Temple's inequality for hard-core bosons on a graph of five sites and seven bonds

The bonds ⟨ij⟩ are 1–2, 1–3, 1–4, 2–3, 2–4, 3–4, 4–5. N bosons, at most one to a site, have H = Σ [V nᵢnⱼ − t(bᵢ†bⱼ + bⱼ†bᵢ)]. Enclose the lowest eigenvalue E₀ for
  (a) N = 2; t = 1 on 1–2, 1–3, 2–3 and 2 elsewhere; V = 8 on 4–5, −4 on 1–2, 1–3, 2–3 and 3 elsewhere
  (b) N = 2; t = 1; V = 4
  (c) N = 2; t = 1; V = 6

Bounds on energies and overlaps are rounded outwards (lower ones down, upper ones up). Percentages come from the rounded numbers as printed.

(a) No off-diagonal element is positive, so by Perron–Frobenius some ground state is nonnegative and has every symmetry. Up to the site permutations (1 2 3) and (1 2), the amplitudes (with their weights) are ψ₁ on 11000 (3), ψ₂ on 10010 (3), ψ₃ on 10001 (3), ψ₄ on 00011 (1). The weight w counts the configurations that share an amplitude. H is symmetric for the squared norm Σ wψ², and ⟨H⟩ = Σ wψ(Hψ)/Σ wψ². On the amplitudes, H acts as
  (Hψ)₁ = −6ψ₁ − 4ψ₂
  (Hψ)₂ = −4ψ₁ + ψ₂ − 2ψ₃
  (Hψ)₃ = −2ψ₂ − 2ψ₃ − 2ψ₄
  (Hψ)₄ = −6ψ₃ + 8ψ₄

Delete row and column 1. What is left maps (1, 2, 1) to (−3, −8, −4), so none of its levels is below the smallest entry-by-entry ratio of the second vector to the first (Barta). By interlacing, the second level of these equations is at least β = −4. Then ⟨(H − E₀)(H − β)⟩ ≥ 0 gives E₀ ≥ ⟨H⟩ − σ²/(β − ⟨H⟩), for a state of variance σ² with ⟨H⟩ < β (Temple), while E₀ ≤ ⟨H⟩.

ψ = (4, 2, 1, 0) has Hψ = (−32, −16, −6, −6), and
  ⟨ψ|ψ⟩ = 48 + 12 + 3 = 63
  ⟨ψ|Hψ⟩ = −384 − 96 − 18 = −498
  ⟨Hψ|Hψ⟩ = 3072 + 768 + 108 + 36 = 3984
So ⟨H⟩ = −498/63 = −166/21 ≤ −7.9047 and σ² = 3984/63 − (498/63)² ≈ 0.7528. In terms of the three sums, Temple's bound is (β⟨ψ|Hψ⟩ − ⟨Hψ|Hψ⟩)/(β⟨ψ|ψ⟩ − ⟨ψ|Hψ⟩), so E₀ ≥ [−4·(−498) − 3984]/[−4·63 + 498] = −332/41 ≥ −8.0976.

ψ = (16, 8, 3, 1) has Hψ = (−128, −62, −24, −10), and
  ⟨ψ|ψ⟩ = 768 + 192 + 27 + 1 = 988
  ⟨ψ|Hψ⟩ = −6144 − 1488 − 216 − 10 = −7858
  ⟨Hψ|Hψ⟩ = 49152 + 11532 + 1728 + 100 = 62512
So ⟨H⟩ = −7858/988 = −3929/494 ≤ −7.9534 and σ² = 62512/988 − (7858/988)² ≈ 0.0140. Then E₀ ≥ [−4·(−7858) − 62512]/[−4·988 + 7858] = −740/93 ≥ −7.9570. This state's squared overlap with the ground state is at least (β − ⟨H⟩)/(β − E₀) (Eckart), and so by the lower bound at least 0.999.

Hence −7.9570 ≤ E₀ ≤ −7.9534, a gap of 0.091% of the trial energy's depth below the best unsymmetrized configuration (at −4). Numerically (uncertified) E₀ ≈ −7.95462, so the lower bound has 66% of the slack.

(b) Now
  (Hψ)₁ = 2ψ₁ − 2ψ₂
  (Hψ)₂ = −2ψ₁ + 2ψ₂ − ψ₃
  (Hψ)₃ = −ψ₂ − 2ψ₃ − ψ₄
  (Hψ)₄ = −3ψ₃ + 4ψ₄

Delete row and column 3. What is left maps (1, 1, 1) to (0, 0, 4), so β = 0.

ψ = (0, 1, 4, 2) has Hψ = (−2, −2, −11, −4), and
  ⟨ψ|ψ⟩ = 3 + 48 + 4 = 55
  ⟨ψ|Hψ⟩ = −6 − 132 − 8 = −146
  ⟨Hψ|Hψ⟩ = 12 + 12 + 363 + 16 = 403
So ⟨H⟩ = −146/55 ≤ −2.6545 and σ² = 403/55 − (146/55)² ≈ 0.2807. Then E₀ ≥ [−403]/[146] = −403/146 ≥ −2.7603.

ψ = (2, 4, 16, 7) has Hψ = (−4, −12, −43, −20), and
  ⟨ψ|ψ⟩ = 12 + 48 + 768 + 49 = 877
  ⟨ψ|Hψ⟩ = −24 − 144 − 2064 − 140 = −2372
  ⟨Hψ|Hψ⟩ = 48 + 432 + 5547 + 400 = 6427
So ⟨H⟩ = −2372/877 ≤ −2.7046 and σ² = 6427/877 − (2372/877)² ≈ 0.0131. Then E₀ ≥ [−6427]/[2372] = −6427/2372 ≥ −2.7096. This state's squared overlap with the ground state is at least 0.998.

Hence −2.7096 ≤ E₀ ≤ −2.7046, a gap of 0.18% of the trial energy's depth below the best unsymmetrized configuration (at 0). Numerically E₀ ≈ −2.70661, so the lower bound has 60% of the slack.

(c) Now
  (Hψ)₁ = 4ψ₁ − 2ψ₂
  (Hψ)₂ = −2ψ₁ + 4ψ₂ − ψ₃
  (Hψ)₃ = −ψ₂ − 2ψ₃ − ψ₄
  (Hψ)₄ = −3ψ₃ + 6ψ₄

Delete row and column 3. What is left maps (1, 1, 1) to (2, 2, 6), so β = 2.

ψ = (0, 1, 4, 1) has Hψ = (−2, 0, −10, −6), and
  ⟨ψ|ψ⟩ = 3 + 48 + 1 = 52
  ⟨ψ|Hψ⟩ = −120 − 6 = −126
  ⟨Hψ|Hψ⟩ = 12 + 300 + 36 = 348
So ⟨H⟩ = −126/52 = −63/26 ≤ −2.4230 and σ² = 348/52 − (126/52)² ≈ 0.8210. Then E₀ ≥ [2·(−126) − 348]/[2·52 + 126] = −60/23 ≥ −2.6087.

ψ = (1, 3, 16, 6) has Hψ = (−2, −6, −41, −12), and
  ⟨ψ|ψ⟩ = 3 + 27 + 768 + 36 = 834
  ⟨ψ|Hψ⟩ = −6 − 54 − 1968 − 72 = −2100
  ⟨Hψ|Hψ⟩ = 12 + 108 + 5043 + 144 = 5307
So ⟨H⟩ = −2100/834 = −350/139 ≤ −2.5179 and σ² = 5307/834 − (2100/834)² ≈ 0.0231. Then E₀ ≥ [2·(−2100) − 5307]/[2·834 + 2100] = −3169/1256 ≥ −2.5231. This state's squared overlap with the ground state is at least 0.998.

Hence −2.5231 ≤ E₀ ≤ −2.5179, a gap of 0.21% of the trial energy's depth below the best unsymmetrized configuration (at 0). Numerically E₀ ≈ −2.52132, so the upper bound has 66% of the slack.